Consistent marginals for the spin-½ Heisenberg two-leg ladder

Each cell n ∈ ℤ has spins aₙ and bₙ of length ½ (ħ = 1), and

H = Σₙ [aₙ·aₙ₊₁ + bₙ·bₙ₊₁ + 2 aₙ·bₙ].

Bound the ground-state energy per cell, e, by requiring a cluster's density matrix to look translation invariant.

Gaps and percentages come from the printed, rounded numbers, unless stated otherwise.

On the consecutive sites a₁, b₁, a₂, b₂, a₃ (written a₁…a₃), sharing each term equally among its copies gives

K = (1/2) (a₁·a₂ + a₂·a₃) + b₁·b₂ + a₁·b₁ + a₂·b₂,

whose translates add up to H. The sectors of K begin at −1.83654 for total spin ½ (5 multiplets), −0.860 for 3/2 (4) and 1 for 5/2 (1). So e ≥ −1.8366 (bounds are verified and rounded outwards). Averaged over translations, the true state has the same reduced density matrix (marginal) on a₁b₁a₂ and a₂b₂a₃, and minimizing ⟨K⟩ under that condition raises the bound to −1.7727. To see what matters, each row below requires one more operator to have the same mean on all its copies in the cluster. Each was picked for its gain and simplicity, from up to 13 tried at that step.

operator | copies' means in the previous optimal density matrix | e ≥ | part of the full gain so far | lost if only this row is dropped (from unrounded values)
bₙ·aₙ₊₁ | 0.225, 0.157 | −1.8233 | 21% | 68%
aₙ·bₙ | −0.61, −0.53 | −1.7897 | 73% | 57%
aₙ·aₙ₊₁ | −0.25, −0.35 | −1.7727 | 100% | 27%

The multipliers of these conditions add terms that cancel between translates. Rounded, they give the certificate

K′ = 0.8 a₁·a₂ + 0.2 a₂·a₃ + b₁·b₂ + 0.3 a₁·b₁ + 1.7 a₂·b₂ + 1.5 b₁·a₂ − 1.5 b₂·a₃.

The sectors of K′ begin at −1.775501 for total spin ½, −1.763 for 3/2 and 1 for 5/2. So e ≥ −1.77551. The last row's −1.7727 uses the multipliers before rounding, in a separate certificate.

On a₁…a₄, equal shares give −1.7762, and equal marginals on a₁…a₃ and a₂…a₄ give −1.7336.

operator | copies' means in the previous optimal density matrix | e ≥ | part of the full gain so far | lost if only this row is dropped (from unrounded values)
aₙ·bₙ | −0.65, −0.57, −0.60 | −1.74701 | 69% | 87%
bₙ·aₙ₊₁ | 0.210, 0.159, 0.196 | −1.7376 | 91% | under 0.1%
aₙ·aₙ₊₁ | −0.266, −0.244, −0.259 | −1.7367 | 93% | 7%
aₙ·aₙ₊₂ | 0.133, 0.119 | −1.7337 | 99.8% | 7%

Rounded, the multipliers of these conditions give

K″ = 0.5 a₁·a₂ + 0.5 a₂·a₃ + 0.5 b₁·b₂ + 0.5 b₂·b₃ + 0.05 a₁·b₁ + 1.9 a₂·b₂ + 0.05 a₃·b₃ + 0.25 a₁·a₃ − 0.25 a₂·a₄.

The multiplier of bₙ·aₙ₊₁ rounds to zero. The sectors of K″ begin at −1.7346 for total spin ½, −1.710 for 3/2, −1.402 for 5/2 and 1 for 7/2. So e ≥ −1.7346. The last row's −1.7337 uses the multipliers before rounding, and the full −1.7336 uses all the conditions, in separate certificates.

Matrix-product states of bond dimension χ give e ≤ −1.569 (χ = 2), −1.710 (χ = 4) and −1.7186 (χ = 8 to 32). The best product state found has −1.0000, so the correlation energy is about 0.7186. The table's three lower bounds impose no condition, equal means for the terms of H, and equal marginals. The gap from the third to −1.7186 is given relative to the correlation energy.

best cluster tried of each length | states | no condition | terms of H | marginals | gap | time
a₁…b₂ | 16 | −2 | −2 | −2 | 39% | 0.3 s
a₁…a₃ | 32 | −1.8366 | −1.816 | −1.7727 | 7.5% | 0.04 s
b₁…a₄ | 64 | −1.746 | −1.745 | −1.744 | 3.5% | 0.03 s
a₁…a₄ | 128 | −1.7762 | −1.739 | −1.7336 | 2.1% | 0.07 s
a₁…b₄ | 256 | −1.800 | −1.7336 | −1.7336 | 2.1% | 0.1 s
a₁…a₅ | 512 | −1.759 | −1.7257 | −1.7237 | 0.71% | 0.2 s
b₁…a₆ | 1024 | −1.7266 | −1.7227 | −1.7207 | 0.29% | 0.6 s
a₁…a₆ | 2048 | −1.749 | −1.7214 | −1.7205 | 0.26% | 5 s

Hence −1.7205 ≤ e ≤ −1.7186. The lower bound comes from the marginals on a₁…a₆, by a separate certificate that is not printed. On a₁…a₆, operators outside H close 32% of the gap left at −1.7214.

uncertified mean | optimum on 5 spins | on 11 | trial state
aₙ·aₙ₊₁ | −0.296 | −0.226 | −0.221
bₙ·bₙ₊₁ | −0.317 | −0.226 | −0.221
aₙ·bₙ | −0.580 | −0.634 | −0.638
bₙ·aₙ₊₁ | 0.207 | 0.171 | 0.168

The optimum has entropy 1.12 bits on a₁…a₃ but 1.46 on a₁b₁a₂, a drop that no translation-invariant state can have. On a₁…a₆ the drop is 0.40 bits.

With coefficient g on O = aₙ·bₙ, equal marginals within a₁…a₅ and freshly optimized trial states with χ ≤ 16 give:

g | e ≥ | e ≤ | product state | gap | ⟨O⟩ at the optimum | in the trial state
0.5 | −1.014 | −0.968 | −0.625 | 13% | −0.204 | −0.286
1 | −1.179 | −1.156 | −0.750 | 5.7% | −0.427 | −0.456
2 | −1.7237 | −1.7186 | −1.0000 | 0.71% | −0.630 | −0.638
3 | −2.3936 | −2.3923 | −1.2500 | 0.11% | −0.697 | −0.699
4 | −3.10469 | −3.10429 | −1.50000 | 0.025% | −0.721 | −0.722